Sharing out the kinetic energy in H₄³⁺ as a piece of the body-centred cubic lattice

Nuclei 1–4, each of charge 1, are fixed at (0,0,1), (1,1,0), (2,2,1) and (3,3,2), in units of 2/√3. An electron in ℝ³, at distances r₁, …, r₄ from them, has H = −½Δ − 1/r₁ − 1/r₂ − 1/r₃ − 1/r₄ in atomic units. How well do fragments of fewer than 4 nuclei bound its ground energy E from below?

Bounds are rounded outwards (lower ones down, upper ones up). Gaps, and the percentages of them closed, come from the printed bounds.

The point group is Cs, and no two sites are equivalent. The distances are
site | to 1 | to 2 | to 3 | to 4
1 | 0 | 2 | 3.27 | 5.03
2 | 2 | 0 | 2 | 4
3 | 3.27 | 2 | 0 | 2
4 | 5.03 | 4 | 2 | 0

If H is an average of Hamiltonians with charges on fewer sites, E is at least the average of their ground energies, since H's ground state is a trial state for each of these fragments. Single atoms do best with charge 4 each and the weights 1/4, 1/4, 1/4 and 1/4, which gives E ≥ −8. For more sites, a search with linear programs picks weights, and charges in steps of 0.25. Pairs are certified in spheroidal coordinates, larger fragments by Birman–Schwinger.

With nearest-neighbour pairs:
−½Δ − 2/r₁ − 2/r₂ (sites 2 apart) ≥ −3.185, weight 1/2
−½Δ − 2/r₃ − 2/r₄ (sites 2 apart) ≥ −3.185, weight 1/2
The charges add up: (1/2)(2) = 1 on {1}; (1/2)(2) = 1 on {2}; (1/2)(2) = 1 on {3}; (1/2)(2) = 1 on {4}. So E ≥ −(1/2)(3.185) − (1/2)(3.185) ≥ −3.185.

With all pairs:
−½Δ − 2/r₁ − 2/r₃ (sites 3.27 apart) ≥ −2.645, weight 1/2
−½Δ − 2/r₂ − 2/r₄ (sites 4 apart) ≥ −2.511, weight 1/2
The charges add up: (1/2)(2) = 1 on {1}; (1/2)(2) = 1 on {2}; (1/2)(2) = 1 on {3}; (1/2)(2) = 1 on {4}. So E ≥ −(1/2)(2.645) − (1/2)(2.511) ≥ −2.578.

With triples:
−½Δ − 1.25/r₁ − 1/r₂ − 1.25/r₃ (sites 2, 3.27, 2 apart) ≥ −1.897, weight 2/65
−½Δ − 1.5/r₁ − 1.25/r₂ − 1.5/r₃ ≥ −2.480, weight 17/65
−½Δ − 1/r₁ − 1.25/r₂ − 1.5/r₄ (sites 2, 5.03, 4 apart) ≥ −1.718, weight 1/5
−½Δ − 1.5/r₁ − 1.25/r₃ − 1.25/r₄ (sites 3.27, 5.03, 2 apart) ≥ −1.951, weight 16/65
−½Δ − 1.5/r₂ − 1/r₃ − 1.5/r₄ (sites 2, 4, 2 apart) ≥ −2.166, weight 17/65
The charges add up: (2/65)(1.25) + (17/65)(1.5) + (1/5)(1) + (16/65)(1.5) = 1 on {1}; (2/65)(1) + (17/65)(1.25) + (1/5)(1.25) + (17/65)(1.5) = 1 on {2}; (2/65)(1.25) + (17/65)(1.5) + (16/65)(1.25) + (17/65)(1) = 1 on {3}; (1/5)(1.5) + (16/65)(1.25) + (17/65)(1.5) = 1 on {4}. So E ≥ −(2/65)(1.897) − (17/65)(2.480) − (1/5)(1.718) − (16/65)(1.951) − (17/65)(2.166) ≥ −2.098.

All 4 nuclei together, with 11 Sturmian shells each, give −1.8914 ≤ E ≤ −1.8845 in 1.8 s. Gaps are measured from −1.8845.
fragments | site sets tried | lower | gap/(−E) | previous gap closed | added time
atoms | 4 | −8 | 325% | – | –
nearest-neighbour pairs | 3 | −3.185 | 69% | 79% | 80 ms
all pairs | 6 | −2.578 | 37% | 47% | 0.2 s
triples | 4 | −2.098 | 11% | 69% | 17 s

By weight, the chosen pairs are 3.64 apart, against 3.05 over all 6 pairs. Searching again without one pair takes −2.578 to −2.793 for {1,3} and −2.793 for {2,4}. The pair bound lets each fragment choose its own state, with these uncertified moments:
state | ⟨−½Δ⟩ | ⟨1/r⟩ at 1 | ⟨1/r⟩ at 2 | ⟨1/r⟩ at 3 | ⟨1/r⟩ at 4
{1,3}, charges 2, 2 | 1.87 | 1.13 | – | 1.13 | –
{2,4}, charges 2, 2 | 1.95 | – | 1.11 | – | 1.11
all 4 | 0.61 | 0.463 | 0.797 | 0.846 | 0.393
On average they pay 1.91 of kinetic energy for 4.49 of attraction, where the real state pays 0.61 for 2.5.

The nuclei repel by at least 2.254, so the −2.578 from all pairs, unlike the atoms' bound, puts this geometry above −0.5, the energy of hydrogen and 3 distant bare nuclei.